Bounds from closed walks for the mass-imbalanced Hubbard model on a two-dimensional net with four-rings and four sites per cell at n = 1

Spin-½ electrons move on an infinite two-dimensional lattice with sites A, B, C and D in each cell. Each cell's bonds, with the far end's cell offset in brackets, are of three types:
  α: A–B, C–B(1,0)
  β: A–D, C–D(0,1)
  γ: B–C, A–B(1,0), B–A(0,1), C–B(1,1)
Coordination numbers are 4 for A and C, 6 for B, and 2 for D.

  H = Σ_bonds [−t↑ T↑_ij − t↓ T↓_ij] + Σ_sites U d_i,

with T↑_ij = c†_i↑ c_j↑ + h.c., T↓_ij = c†_i↓ c_j↓ + h.c., n_i = n_i↑ + n_i↓ and d_i = n_i↑ n_i↓. Here t↑ = 1, t↓ = 0.8 and U = 4. There is n = 1 electron per site, with any magnetization, and e is the ground-state energy per site. What do closed walks prove about e and ⟨d⟩?

Bounds are rounded outwards (lower ones down, upper ones up). Gaps come from the printed bounds, as does the percentage after “at least”, which is rounded down.

The Langer–Mattis bound. The lattice is bipartite, with A and C on one side and B and D on the other, so averaging over particle–hole conjugation makes every ⟨n_iσ⟩ = ½. Then b_iσ = (2n_i,−σ − 1)c_iσ has {b, b†} = 1 and ⟨{c, b†}⟩ = 0, so c and b obey Pauli's principle as two orbitals would. Since d = (c†b + b†c)/4 + n_σ/2, H is quadratic in them apart from U/4 per site, and a level ε of the spin-up hopping matrix gives the block [[ε, 5/9], [5/9, 0]] for spin up and 0.8 times that for spin down, with U shared in the ratio of the hoppings. Filling the negative levels gives
  e ≥ 1 − avg √(0.81ε² + 1),
where avg is the mean over that matrix's spectrum. The Fermi sea of the mean hopping in a staggered magnetic field ±Δ has ⟨d_i⟩ = ¼ − m_i², m_i being its staggered shift of ⟨n_i↑⟩. With |U|m² ≥ 2Δm − Δ²/|U|,
  e ≤ 1 + Δ²/4 − avg √(0.81ε² + Δ²).

At wave vector k the levels solve ε⁴ − (8 + 4 cos k₁ + 4 cos k₂ + 4 cos(k₁ + k₂))ε² + 2 − 2 cos(k₁ − k₂) = 0. Let w count the walks of j steps to each site. Then Σw², averaged over the start, is M_2j = avg ε^2j.
  From A (and likewise C), by j:
    1: 1 on B(0,−1), B, D, B(1,0). Σw² = 4.
    2: 4 on A; 3 on C(0,−1); 2 on C(−1,−1), C; 1 on C(−1,−2), A(−1,−1), A(−1,0), C(−1,0), A(0,−1), A(0,1), A(1,0), C(1,0), A(1,1). Σw² = 42.
    3: 12 on B(0,−1), B(1,0); 11 on B; 7 on D; 5 on B(1,−1); 4 on B(−1,−1), B(1,1); 3 on D(−1,0), D(0,1); 2 on B(−1,−2), D(−1,−1), B(−1,0), B(0,−2), B(0,1), D(1,1), B(2,0), B(2,1); 1 on D(−1,1), D(0,−1), D(1,0). Σw² = 568.
    4: 42 on A; 36 on C(0,−1); 30 on C(−1,−1), C; 20 on 6 sites; 18 on C(−1,−2), C(1,0); 16 on C(−1,0); 8 on C(0,−2), C(1,−1); 6 on 4 sites; 5 on A(−1,1), A(1,−1); 4 on 4 sites; 2 on 12 sites. Σw² = 8598.
  From B, by j:
    1: 1 on C(−1,−1), A(−1,0), C(−1,0), A, C, A(0,1). Σw² = 6.
    2: 6 on B; 2 on B(−1,−1), B(−1,0), D(−1,0), B(0,−1), B(0,1), D(0,1), B(1,0), B(1,1); 1 on D(−1,1), D. Σw² = 70.
    3: 12 on 4 sites; 11 on C(−1,0), A; 5 on A(−1,1), C(0,−1); 4 on 4 sites; 2 on 12 sites. Σw² = 980.
    4: 70 on B; 36 on 6 sites; 24 on D(−1,0), D(0,1); 16 on D(−1,1), D; 9 on B(−1,1), B(1,−1); 8 on 4 sites; 6 on 4 sites; 4 on 8 sites; 2 on 4 sites. Σw² = 15046.
  From D, by j:
    1: 1 on C(0,−1), A. Σw² = 2.
    2: 2 on B(0,−1), D, B(1,0); 1 on B, B(1,−1). Σw² = 14.
    3: 7 on C(0,−1), A; 3 on C(−1,−1), A(0,−1), C, A(1,0); 2 on C(−1,−2), A(−1,−1), C(1,0), A(1,1); 1 on A(−1,0), C(−1,0), C(0,−2), A(0,1), A(1,−1), C(1,−1). Σw² = 156.
    4: 24 on B(0,−1), B(1,0); 16 on B, B(1,−1); 14 on D; 6 on 4 sites; 4 on 8 sites; 2 on 4 sites; 1 on D(−1,1), D(1,−1). Σw² = 2150.
    5: 78 on C(0,−1), A; 50 on 4 sites; 38 on 4 sites; 28 on 4 sites; 21 on C(−1,0), A(1,−1); 10 on 4 sites; 8 on 4 sites; 6 on 4 sites; 5 on A(−1,1), C(1,−2); 4 on 4 sites; 2 on 8 sites. Σw² = 32908.
Carried on to j = 6, this gives M_2 = (2 × 4 + 6 + 2)/4 = 4, M_4 = (2 × 42 + 70 + 14)/4 = 42, M_6 = (2 × 568 + 980 + 156)/4 = 568, M_8 = (2 × 8598 + 15046 + 2150)/4 = 8598, M_10 = 138504 and M_12 = 2320212.

In x = ε², the square root has negative even derivatives and positive odd ones. So Gauss's quadrature overestimates its mean, and Radau's, with an extra node at x = 0, underestimates it.
  One Gauss node, at M_2: e ≥ 1 − √(0.81 × 4 + 1) ≥ −1.0592.
  One Radau node, at M_4/M_2 = 10.5 with weight M_2²/M_4 = 8/21, and Δ = 1.6: 1 + 0.64 − (13/21) × 1.6 − (8/21)√(0.81 × 10.5 + 2.56) gives e ≤ −0.6176.
More nodes are zeros of the orthogonal polynomials P_(j+1) = εP_j − a_j P_(j−1), with a_j = 4, 6.5, 127/26, 8842/1651, ≈4.7319, ≈5.3200. Numbers marked ≈ are rounded from exact fractions, which the later steps use. An equation with ≈ has rounded coefficients, and the nodes solve the exact one. Each sum is of weight × square root, and its bound is certified from unrounded values.
  Gauss, to M_6: 13x² − 200x + 254 = 0 at 1.39682 and 13.98779; 0.79325 × 1.45994 + 0.20675 × 3.51143 ≈ 1.88409, so e ≥ −0.8841.
  Radau, to M_8, Δ = 1.5: 127x² − 2634x + 9623 = 0 at 4.73387 and 16.00629; 0.45942 × 1.50000 + 0.41275 × 2.46666 + 0.12783 × 3.90065 ≈ 2.20586, so e ≤ −0.6433.
  Gauss, to M_10: 4421x³ − 112612x² + 656829x − 408740 = 0 at 0.70519, 7.66701 and 17.09986; 0.64867 × 1.25348 + 0.26133 × 2.68520 + 0.09000 × 3.85368 ≈ 1.86165, so e ≥ −0.8617.
  Radau, to M_12, Δ = 1.5: x³ − 30.792x² + 258.91x − 495.56 ≈ 0 at 2.71137, 10.25079 and 17.82989; 0.37371 × 1.50000 + 0.38729 × 2.10860 + 0.17304 × 3.24856 + 0.06596 × 4.08561 ≈ 2.20882, so e ≤ −0.6463.
Walks of 16 steps give −0.8573 ≤ e ≤ −0.6467, and of 24 steps give −0.8561 ≤ e ≤ −0.6468, and of 32 steps give −0.8560 ≤ e ≤ −0.6468, in <0.1 s. By Radau's rule the lower formula is at most −0.8559.

Anderson's bound instead spreads one cell of H − μN over equivalent terms of an operator h on the sites B00 C00 A01 B01 D01 B11, numbered from 1, and takes its lowest level over all particle numbers. Sites are named by position, so B10 is site B of cell (1,0). The best weights, at μ = 2, round to
  h = −1.6 T↓_34 − 0.41 T↓_25 − 1.19 T↓_35 − 0.55(T↓_12 + T↓_26)/2 − 2.65(T↓_13 + T↓_36)/2 − 2 T↑_34 − 0.51 T↑_25 − 1.49 T↑_35 − 0.71(T↑_12 + T↑_26)/2 − 3.29(T↑_13 + T↑_36)/2 − 0.13 d_2 + 8.13 d_3 + 0.99(d_1 + d_6)/2 + 3.01 d_4 + 4 d_5 + 0.07 n_2 − 4.07 n_3 − 0.49(n_1 + n_6)/2 − 1.51 n_4 − 2 n_5.
With 0, 1, 2, … electrons the lowest levels are about 0.00, −6.33, −9.71, −11.26, −11.92, −12.14, −12.288, −12.14, −11.91, −11.25, −9.70, −6.32, 0.00. The proved minimum gives e ≥ [−12.2876 + 2 × 4]/4 = −1.0719.
Below, U varies, and the best bounds' gap is relative to |upper bound|.
U | Langer–Mattis | cluster | upper bound | gap
1 | −1.2182 | −1.5321 | −1.1597 | 5.0%
2 | −1.0678 | −1.3547 | −0.9422 | 13%
4 | −0.8560 | −1.0719 | −0.6468 | 32%
8 | −0.6019 | −0.6955 | −0.3764 | 60%
16 | −0.3639 | −0.3704 | −0.1985 | 83%
The cluster is better in no row. At large U the two formulas tend to −6.48/|U| and −3.24/|U|.

At U = 4, a Hartree–Fock state (local spins up to 0.43, hardly any net spin) improves the upper bound to −0.6526, so at least 2% of the gap between the two 32-step bounds lies on the upper side. Thus −0.8560 ≤ e ≤ −0.6526. The lower bound comes from walks of 32 steps, by a separate certificate that is not shown. Since e is concave in U with slope ⟨d⟩, the chord to U = 16 gives ⟨d⟩ ≥ (−0.3639 + 0.6526)/12 ≥ 0.024, and that to U = 1 gives ⟨d⟩ ≤ (−0.6526 + 1.2182)/3 ≤ 0.189. Uncertified, the lower formula's slope is 0.086, and the best trial state has 0.109.